Sums of squares for the cluster–Ising chain

Each site n ∈ ℤ has a spin ½, with Pauli matrices Xₙ, Yₙ, Zₙ, and

H = Σₙ [−XₙZₙ₊₁Xₙ₊₂ + YₙYₙ₊₁].

Bound the ground-state energy per site, e, by writing H as a constant plus squares.

Bounds are rounded outwards (lower ones down, upper ones up), but values after ≈ are rounded to the nearest. Gaps come from the printed numbers, unless stated otherwise.

Term by term, e ≥ −2. Anticommuting terms do better: (−X₁Z₂X₃ + Y₃Y₄)² = 2, so e ≥ −√2 ≥ −1.415.

A square A†A has a nonnegative mean, and a Pauli string's lies in [−1, 1]. Write ≃ for equality once summed over translates.
A = 7 + 5Y₁Y₂ − 5X₂Z₃X₄ has A†A = 99 + 70Y₁Y₂ − 70X₂Z₃X₄ ≃ 99 + 70Y₁Y₂ − 70X₁Z₂X₃.
The summand of H is then ≃ (1/70) A†A − 99/70, so e ≥ −99/70 ≈ −1.4143. That does no better than the anticommuting sets.

Matrix-product states of bond dimension χ give e ≤ −1.188 (χ = 2), −1.256 (χ = 4), −1.269 (χ = 8), −1.272 (χ = 16) and −1.273 (χ = 32). The best product state found has −1.000, which puts the correlation energy at about 0.273. Gaps to −1.273 below are fractions of that.

A semidefinite program finds the best squares built from all strings, of limited length, in a window of sites, with leftover terms of H bounded by their size:

most factors | most sites spanned | window | strings | e ≥ | gap | time
1 | 1 | 4 | 13 | −2 | 266% | 0.01 s
1 | 1 | 12 | 37 | −2 | 266% | 0.01 s
2 | 2 | 4 | 40 | −1.41422 | 52% | 0.01 s
2 | 2 | 10 | 112 | −1.405 | 48% | 0.03 s
2 | 3 | 6 | 100 | −1.41422 | 52% | 0.03 s
3 | 3 | 4 | 112 | −1.41422 | 52% | 0.02 s
3 | 3 | 6 | 208 | −1.41422 | 52% | 0.06 s
2 | 3 | 10 | 184 | −1.372 | 36% | 0.06 s
3 | 3 | 8 | 304 | −1.339 | 24% | 0.2 s
3 | 3 | 12 | 496 | −1.316 | 16% | 0.8 s
3 | 4 | 6 | 397 | −1.41422 | 52% | 0.1 s
4 | 4 | 6 | 640 | −1.41422 | 52% | 0.7 s
4 | 4 | 8 | 1024 | −1.334 | 22% | 8 s

So −1.316 ≤ e ≤ −1.273. The lower bound comes from the row (3, 3, 12), by a separate certificate that is not printed. The row (3, 3, 8) falls from −1.339 to −1.354 when the squares may not use Zₙ anywhere, −1.352 without XₙXₙ₊₁, −1.345 without XₙYₙ₊₁, −1.345 without YₙXₙ₊₁, −1.343 without XₙZₙ₊₁Yₙ₊₂, −1.343 without YₙZₙ₊₁Xₙ₊₂ and −1.342 without YₙZₙ₊₁Yₙ₊₂. Dropping Xₙ alone widens its unrounded gap by under 1%. Other strings, which it uses no more than these, were not tested.

uncertified mean | best row's optimum | trial state
XₙZₙ₊₁Xₙ₊₂ | 0.649 | 0.641
YₙYₙ₊₁ | −0.667 | −0.632